A bulk donor with Weyl spin–orbit coupling, in a Zeeman field

In effective atomic units, H = ½p² + 0.4σ·p − 0.05σ_z − 1/r, with Pauli matrices σ. Enclose E, the lowest level with J_z = L_z + σ_z/2 = 1/2, in the 3D continuum.

Bounds, including intermediate ones, are rounded outwards (lower ones down, upper ones up), and each ε up to which W ≥ 0 is proved is rounded down. Gaps and percentages come from the printed numbers.

Without the attraction, H₀ has the lowest band ½p² − √((0.4p_x)² + (0.4p_y)² + (0.4p_z − 0.05)²). At its minimum the spin lies along the field, and the energy is E₀ = −0.4²/2 − 0.05 = −0.13.

Absorbing the coupling into a matrix gauge field costs at most (0.16 + 0.16 + 0.16)/2, so the diamagnetic inequality gives E ≥ −0.5 − 0.24 − 0.05 = −0.79. Giving 0.355p² to the attraction puts its lowest level in this sector, n = 1, at −0.5/0.71. Then the band of H₀ − 0.355p² starts at −0.4²/0.58 − 0.05 = −189/580. Together, E ≥ −1.0301. From above, the trial function e^(−λr) with nℓ, m, spin = 1s, 0, ↑ has ⟨H⟩ = 0.5λ² − λ − 0.05, and λ = 1 gives E ≤ −0.55.

To prove E ≥ ε, show that H − ε has no negative eigenvalue. For a share t of the kinetic energy, write H − ε = [t(p² + λ²)/2 − 1/r] + W. The bracket is diagonal in the Sturmians, which are Coulomb functions with the common exponent λ and ⟨1/r⟩ = 1, here times i^ℓ. Its entries are tλn − 1, with n = radial nodes + ℓ + 1, so only the first few are negative. If W ≥ 0, then W ≥ WP(PWP)⁻¹PW for any projector P (Aronszajn), and with P on a few Sturmians that leaves a finite matrix. For one function φ, with w = ⟨s, Wφ⟩ on each Sturmian s, the determinant changes sign, so that one negative eigenvalue is lifted, if ⟨φ, Wφ⟩ + Σw²/(tλn − 1) < 0. Sturmians left out of a table have w = 0.

Take t = 0.666, λ = 1.2 and ε = −0.772. Then the band of H₀ − 0.333p² starts at −0.4²/0.668 − 0.05 ≥ −0.28953. That is at least ε + tλ²/2 = −0.29248, so W ≥ 0. For the single Sturmian φ with nℓ, m, spin = 1s, 0, ↑,
  Wφ = [0.4008/r + 0.052 + 0.4σ·p − 0.05σ_z]φ.
The table has each operator's element between s and φ at λ = 1. By scaling, w is their sum with the weights 0.052/1.2 ≈ 0.0433333, 0.4 and −0.05/1.2 ≈ −0.0416667, plus 0.4008 for s = φ.
s (nℓ, m, spin) | overlap | σ·p | σ_z | w | tλn − 1 | w²/(tλn − 1)
1s, 0, ↑ | 1 | 0 | 1 | 0.40247 | −0.2008 | −0.80668
2s, 0, ↑ | −√2/2 | 0 | −√2/2 | −0.0011785 | 0.5984 | 2.32e-6
2p, 1, ↓ | 0 | −1 | 0 | −0.40000 | 0.5984 | 0.26738
2p, 0, ↑ | 0 | √2/2 | 0 | 0.28284 | 0.5984 | 0.13369
The last column and ⟨φ, Wφ⟩ = 0.40247 add up to −0.0031 < 0. That lifts the bracket's only negative entry, so E ≥ −0.772.

A mixture φ = Σ c·s does better, at t = 0.64, λ = 1.2 and ε = −0.738. Then the band of H₀ − 0.32p² starts at −0.4²/0.72 − 0.05 = −49/180. That covers ε + tλ²/2 = −0.2772. With ⟨X⟩ for ⟨s, Xφ⟩ at λ = 1.2,
  w = ⟨s, Wφ⟩ = 0.432·n·c + 0.018⟨1⟩ + 0.4⟨σ·p⟩ − 0.05⟨σ_z⟩.
s (nℓ, m, spin) | c | ⟨1⟩ | ⟨σ·p⟩ | ⟨σ_z⟩ | w | tλn − 1 | w²/(tλn − 1)
1s, 0, ↑ | 15 | 12.50 | −6.121 | 12.50 | 3.632 | −0.232 | −56.86
2s, 0, ↑ | 0 | −8.839 | 0 | −8.839 | 0.2828 | 0.536 | 0.15
2p, 1, ↓ | 4 | 6.667 | −15.00 | −6.667 | −2.091 | 0.536 | 8.157
2p, 0, ↑ | −3 | −5.0000 | 10.607 | −5.0000 | 1.811 | 0.536 | 6.119
3s, 0, ↑ | 0 | 0 | 3.534 | 0 | 1.414 | 1.304 | 1.533
3p, 1, ↓ | 0 | −3.333 | 0 | 3.333 | −0.2266 | 1.304 | 0.039
3p, 0, ↑ | 0 | 2.500 | 0 | 2.500 | −0.08000 | 1.304 | 0.0049
3d, 1, ↓ | 0 | 0 | 0.24264 | 0 | 0.09706 | 1.304 | 0.0072
3d, 0, ↑ | 0 | 0 | −0.1981 | 0 | −0.07924 | 1.304 | 0.0048
Here Σ cw = 40.68 and the last column sums to −40.85. Their total is negative, so E ≥ −0.738.

Now P takes all Sturmians with n ≤ N. The upper bound is Rayleigh–Ritz's in the same shells, with its own λ, and both are checked in interval arithmetic.
N | functions | λ | t | lower | upper | gap/binding | seconds, given λ
1 | 1 | 1.2 | 0.666 | −0.771 | −0.55 | 0.37 | 0.01
2 | 4 | 1.2 | 0.64 | −0.7364 | −0.7303 | 0.010 | 0.009
3 | 9 | 1.2 | 0.64 | −0.73459 | −0.73413 | 7.6e-4 | 0.009
5 | 25 | 1.2 | 0.64 | −0.73447779 | −0.73447701 | 1.3e-6 | 0.01
7 | 49 | 1.2 | 0.64 | −0.7344776027 | −0.7344776015 | 2.0e-9 | 0.01
The binding energy obeys 0.6044776015 ≤ E₀ − E ≤ 0.6044776027, and relative gaps use its lower end. The earlier lower bounds fall short of the best upper one by 9.2% (diamagnetic inequality), 49% (shared kinetic energy), 6.2% (one-function projection) and 0.58% (mixture).

Perturbation theory from −1/2 adds −0.05 at first order, and −0.24 (ℓ = 1) at second order. Its total, −0.7900, is below the best lower bound by 9.2% of the binding energy.

At N = 3 and λ = 1.2, a small t leaves more Sturmians with tλn < 1, and a large t makes W ≥ 0 fail sooner:
t | 1/(tλ) | W ≥ 0 is proved up to ε = | lower
0.06 | 13.9 | −0.1784 | none found
0.2 | 4.17 | −0.2940 | none found
0.4 | 2.08 | −0.4714 | −0.73531
0.64 | 1.30 | −0.7331 | −0.73459
0.81 | 1.03 | −1.0543 | −1.055

The best Ritz function's moments (uncertified), with the first trial's in brackets, are ⟨1/r⟩ ≈ 1.06 (1.00), ⟨r⟩ ≈ 1.39 (1.50), ⟨σ·p⟩ ≈ −0.826 (0) and ⟨σ_z⟩ ≈ 0.773 (1.00). The weights of ℓ = 0, 1 and 2 are 0.8076, 0.1921 and 2.1e-4.

Other levels, bounded the same way:
sector | level | lower | upper | level − E ≥ | ≤
J_z = −1/2 | 1 | −0.66332 | −0.66331 | 0.07115 | 0.07117
J_z = 3/2 | 1 | −0.34253 | −0.34252 | 0.39194 | 0.39196
J_z = −3/2 | 1 | −0.30778 | −0.30777 | 0.42669 | 0.42671

Varying a factor on the coupling:
factor | E₀ | binding at least | at most
0.3 | −0.0572 | 0.51168 | 0.51169
0.7 | −0.0892 | 0.55697 | 0.55698
1 | −0.13 | 0.60447 | 0.60448
1.4 | −0.2068 | 0.67656 | 0.67658